Relaxation rate of a facilitated spin chain with additive rates

In equilibrium the sites of an infinite chain independently hold 0 or 1, with probabilities 2/3 and 1/3. Site i is redrawn at a rate equal to the number of the sets {i + 1} and {i − 1, i + 2, i + 3} that hold only 1's. Bound the generator's gap Δ.

All bounds are rounded outwards (lower ones down, upper ones up). The percentage after “at least” comes from the printed bounds, and is rounded down.

Minus the generator is H = Σhᵢ, where hᵢ = g(1 − average over site i), and the rate g depends on the context, which is written with a dot for that site. A site with 111 on its right is always mobile, so that string can spread to free any site, and only constants are invariant.

On 2 free sites (in parentheses) between fixed ones, the nonzero blocks of H are
0(00,01,10,11)100 (and 4 more with this spectrum): [[1,−1,0,0], [−2,3,0,−1], [0,0,1,−1], [0,−2,−2,4]]/3, characteristic polynomial x(x − 1)(3x² − 6x + 1), eigenvalues 0, (3 − √6)/3, 1, (3 + √6)/3
0(00,01,10,11)111: [[1,−1,0,0], [−2,3,0,−1], [0,0,2,−2], [0,−2,−4,6]]/3, characteristic polynomial x(9x³ − 36x² + 35x − 6), eigenvalues 0, 0.217, 1.18, 2.61
0(01,11)000 (and 5 more with this spectrum): [[1,−1], [−2,2]]/3, eigenvalues 0, 1
0(01,10,11)011 (and 1 more with this spectrum): [[1,0,−1], [0,1,−1], [−2,−2,4]]/3, eigenvalues 0, 1/3, 5/3
1(00,01,10,11)110: [[2,−1,−1,0], [−2,4,0,−2], [−2,0,3,−1], [0,−4,−2,6]]/3, characteristic polynomial x(x − 1)(3x² − 12x + 10), eigenvalues 0, 1, (6 − √6)/3, (6 + √6)/3
1(00,01,10,11)111: [[2,−1,−1,0], [−2,4,0,−2], [−2,0,4,−2], [0,−4,−4,8]]/3, characteristic polynomial x(3x − 4)(3x² − 14x + 12), eigenvalues 0, (7 − √13)/3, 4/3, (7 + √13)/3

On 3 free sites, the slowest blocks of H are
0(000,001,010,011,100,101,110,111)100 (and 1 more with this spectrum): [[1,−1,0,0,0,0,0,0], [−2,3,0,−1,0,0,0,0], [0,0,2,−1,0,0,−1,0], [0,−2,−2,5,0,0,0,−1], [0,0,0,0,1,−1,0,0], [0,0,0,0,−2,3,0,−1], [0,0,−2,0,0,0,3,−1], [0,0,0,−2,0,−2,−2,6]]/3, characteristic polynomial x(x − 1)²(3x² − 6x + 1)(9x³ − 36x² + 33x − 2), eigenvalues 0, 0.0652, (3 − √6)/3, 1 (×2), 1.29, …
0(000,001,010,011,100,101,110,111)110: [[1,−1,0,0,0,0,0,0], [−2,3,0,−1,0,0,0,0], [0,0,2,−1,0,0,−1,0], [0,−2,−2,5,0,0,0,−1], [0,0,0,0,2,−1,−1,0], [0,0,0,0,−2,4,0,−2], [0,0,−2,0,−2,0,5,−1], [0,0,0,−2,0,−4,−2,8]]/3, characteristic polynomial x(x − 1)(x − 2)(81x⁵ − 567x⁴ + 1305x³ − 1179x² + 370x − 26), eigenvalues 0, 0.0974, 0.438, 1, 1.19, …

Upper bounds. A test function Σₓe^(ikx)uₓ gives Δ ≤ f/S, its Dirichlet form over its variance, per site. Below, [w] is 1 where the string w occurs and 0 elsewhere. For u = [000000] at k = 0, f sums probability × rate × |change|² over one direction of each move that contributes: 00000(1→0)1 32/2187 × 2/3 × 1. S is the Fourier sum of the covariances at all distances, and both come from unrounded values. The best few distinct bounds from each length of string, with k the best multiple of π/2 or π/3 for each u:
u | mean | covariance at distance 0, 1, … | k | S | f | Δ ≤
[0] | 2/3 | 2/9 | 0 | 2/9 | 20/243 | 10/27
[00] | 4/9 | 20/81, 8/81 | 0 | 4/9 | 40/729 | 10/81
[10] | 2/9 | 14/81, −4/81 | π | 22/81 | 4/81 | 2/11
[000] | 8/27 | 152/729, 80/729, 32/729 | 0 | 376/729 | 8/243 | 3/47
[100] | 4/27 | 92/729, −16/729, −16/729 | π/2 | 124/729 | 16/729 | 4/31
[0000] | 16/81 | 1040/6561, 608/6561, 320/6561, 128/6561 | 0 | 3152/6561 | 16/729 | 9/197
[00000] | 32/243 | 0.114, 0.0704, 0.0412, 0.0217, … | 0 | 7840/19683 | 32/2187 | 9/245
[000000] | 64/729 | 0.0801, 0.0508, 0.0313, 0.0183, … | 0 | 163648/531441 | 64/6561 | 81/2557
Optimizing u on 2, 3, 7, 9 sites (2, 4, 64, 256 parameters, 0.4 s) gives Δ ≤ 0.0993, 0.0480, 0.0166, 0.0131 at k = 0.

Lower bounds. Let εₘ be the least nonzero level of m consecutive terms with the worst fixed boundary. Terms more than 3 apart commute, so their products are ≥ 0, and ‖h‖ ≤ 2. Squaring the block and adding its translates, as Knabe did, then gives Δ ≥ (mεₘ − 3² × 2)/(m − 3), which no length below makes positive. More flexibly, a semidefinite program makes Σᵢⱼhᵢhⱼ/(m − |i − j|) − γΣhᵢ/m + Y⊗1 − 1⊗Y ≥ 0 on the block, where Y acts on the excited states of m − 1 terms, within each class of strings that they connect. Over all translates Y cancels and only distant products are missing, so H² ≥ γH and Δ ≥ γ.
m | largest matrix | εₘ ≥ | that boundary | unknowns in Y | γ | seconds
4 | 16 | 0.0477 | 0…100 | 296 | fails (≈ −0.080) | 0.09
5 | 32 | 0.0322 | 0…100 | 1304 | fails (≈ −0.017) | 0.9
6 | 64 | 0.0244 | 0…100 | 5464 | fails (≈ −0.0015) | 27
7 | 128 | 0.0197 | 0…100 | – | not run | 0.1
8 | 256 | 0.0168 | 0…100 | – | not run | 0.5

So Δ ≤ 0.0131, and none of these lower bounds is positive. The level ε₈ exceeds Δ by at least 28%.